Is there a gap in a qubit chain with the moves 0001 ↔ 1000 and 0011 ↔ 1001?

Each site of an infinite chain has the states |0⟩, |1⟩, and H = Σhᵢ, where hᵢ acts on 4 consecutive sites as P₁ + P₂ + P₃, with orthogonal projectors on
P₁: 3|0001⟩ − 2|1000⟩
P₂: |0011⟩ + 2|1001⟩
P₃: the span of |0100⟩, |1100⟩
Bound Δ, the infimum of the positive spectrum over all finite defects and domain walls between zero-energy states.

All bounds are rounded outwards (lower ones down, upper ones up). The percentage width comes from the printed bounds, as does the percentage after “at least”, which is rounded down.

The moves conserve the count N(1). Up to period 3, the repeating patterns on which no term acts are 0, 1, 01 and 011.

Upper bounds. H maps a finite defect in such patterns only to other shapes and positions of it, and any positive level among these is at least Δ (z is the Bloch phase per step, tried at ±1). A search of hundreds of defects for low levels gave these examples:
- …111 00 111… only hops, in steps of 1. On it 5H = 10 + 2z + 2z⁻¹. At z = −1 this is 6/5.
- …000 1 000… only hops, in steps of 3. On it 13H = 26 − 6z − 6z⁻¹. At z = 1 this is 14/13.
- …000 1010… reaches more than 1000 shapes. Keeping 3, 10, 40, 200, 1000 of them, always adding the narrowest neighbour (widths up to 6, 11, 16, 21, 27), and minimizing ⟨H²⟩/⟨H⟩, which ignores zero modes, gives Δ ≤ 0.606, 0.5799, 0.5795, 0.5795, 0.5795.

On 5 sites, h₁+h₂ splits the strings on which it acts into connected classes:
00001 01000: [[9,−6], [−6,17]]/13, characteristic polynomial 13x² − 26x + 9, eigenvalues (13 − 2√13)/13, (13 + 2√13)/13
00010 10000 (and 1 more with this spectrum): [[9,−6], [−6,4]]/13, eigenvalues 0, 1
00011 01001 10001 11000: [[58,26,−30,0], [26,117,0,0], [−30,0,65,−30], [0,0,−30,85]]/65, characteristic polynomial (x − 1)(x − 2)(845x² − 1690x + 457), eigenvalues (65 − 2√485)/65, 1, (65 + 2√485)/65, 2
00100 (and 3 more with this spectrum): 1
00111 10011 11001: [[1,2,0], [2,5,2], [0,2,9]]/5, characteristic polynomial (x − 1)(25x² − 50x + 1), eigenvalues (5 − 2√6)/5, 1, (5 + 2√6)/5

On 7 sites, h₁+h₂+h₃+h₄ has these lowest classes:
0000001 0001000 1000000: [[9,−6,0], [−6,26,−6], [0,−6,4]]/13, characteristic polynomial 169x³ − 507x² + 302x − 36, eigenvalues 0.160, 0.593, 2.25
the 12 strings connected to 0000111: eigenvalues 0.351, 0.600, 1.01, 1.05, …
0001010 1000010 1010000: [[9,−6,0], [−6,13,−6], [0,−6,17]]/13, characteristic polynomial (x − 1)(169x² − 338x + 81), eigenvalues (13 − 2√22)/13, 1, (13 + 2√22)/13
0001101 0100101 1000101 1100001 1101000: [[58,26,−30,0,0], [26,117,0,0,0], [−30,0,65,−30,0], [0,0,−30,130,−30], [0,0,0,−30,85]]/65, eigenvalues 0.353, 1, 1.30, 1.97, …
0011101 1001101 1100101: [[1,2,0], [2,5,2], [0,2,9]]/5, characteristic polynomial (x − 1)(25x² − 50x + 1), eigenvalues (5 − 2√6)/5, 1, (5 + 2√6)/5
0011110 1001110 1100110 1110010: [[1,2,0,0], [2,5,2,0], [0,2,10,2], [0,0,2,9]]/5, characteristic polynomial (x − 1)(25x³ − 100x² + 97x − 2), eigenvalues 0.0211, 1, 1.59, 2.39
0011111 1001111 1100111 1110011 1111001: [[1,2,0,0,0], [2,5,2,0,0], [0,2,10,2,0], [0,0,2,10,2], [0,0,0,2,9]]/5, characteristic polynomial (x − 1)(625x⁴ − 3750x³ + 7325x² − 4700x + 96), eigenvalues 0.0211, 1, 1.43, 1.99, …

A short certificate, checked exactly, is M = 0.15{h₁,h₂} + 0.31{h₂,h₃} + 0.23{h₃,h₄} + 0.31{h₄,h₅} + 0.08{h₁,h₃} + 0.61{h₂,h₄} + 0.31{h₃,h₅} + 0.16{h₁,h₄} + 0.84{h₂,h₅} + {h₁,h₅} + ΣᵢΣ_P aᵢ(P) Pᵢ ≥ 0, where h = ΣP:
projector | a₁, a₂, a₃, a₄, a₅ | 1 − Σa
P₁ | 0.06, 0.18, 0.11, 0.12, 0.21 | 0.32
P₂ | 0.05, 0.3, −0.3, 0.2, 0.43 | 0.32
P₃ | 0.29, 0, 0.15, 0.23, 0.01 | 0.32
The anticommutators have total weight 1 at each distance up to 4, as in H², and farther terms commute and have products ≥ 0. So the translates of M add up to at most H² − 0.32H, and Δ ≥ 0.32.

Lower bounds. Let εₘ be the least nonzero level of m consecutive terms with open ends. Terms more than 3 apart commute, so their products are ≥ 0, and ‖h‖ ≤ 1. Squaring the block and adding its translates, as Knabe did, then gives Δ ≥ (mεₘ − 3²)/(m − 3), which no length below makes positive. More flexibly, a semidefinite program makes Σᵢⱼhᵢhⱼ/(m − |i − j|) − γΣhᵢ/m + Y⊗1 − 1⊗Y ≥ 0 on the block, where Y acts on the excited states of m − 1 terms, within each class of strings that they connect. Over all translates Y cancels and only distant products are missing, so H² ≥ γH and Δ ≥ γ.
m | largest matrix | εₘ ≥ | in the class of | unknowns in Y | γ | seconds
4 | 12 | 0.0202 | 0011101 | 88 | 0.470 | 0.2
5 | 26 | 0.0202 | 00111010 | 300 | 0.507 | 0.4
6 | 48 | 0.0202 | 001110101 | 1103 | 0.554 | 2
7 | 97 | 0.0202 | 0011101010 | 4286 | 0.5702 | 20
8 | 187 | 0.0202 | 00111010101 | – | not run | 0.2

What mattered at m = 6. Each version of that inequality is limited by a worst block state (uncertified), whose products at distance 0, 1, … add up to about the best γ, in units of its energy. With Y = 0 it has 54, ≈0, 39, 5, ≈0, 2% of its energy on successive terms, whereas Y forces equal shares.
version | % of its energy in the leading parts of h | products by distance | γ
Y = 0 | P₁: 60, P₃: 40 | 1.000, 0.191, −1.221, −0.314, ≈0, ≈0 | none
no products beyond distance 3 | P₁: 83, P₃: 15, P₂: 2 | 1.000, −0.384, −0.019, −0.123 | 0.473
full | P₁: 86, P₃: 13, P₂: 1 | 1.000, −0.357, −0.047, −0.106, 0.033, 0.032 | 0.554

So 0.5702 ≤ Δ ≤ 0.5795, a width of 1.6% of the upper bound. The level ε₈ ≤ 0.0203, with 50, 50, ≈0, ≈0, ≈0, ≈0, ≈0, ≈0% of its energy on successive terms (averaged over its degenerate states), lies at least 96% below Δ: the ends put it inside the bulk gap.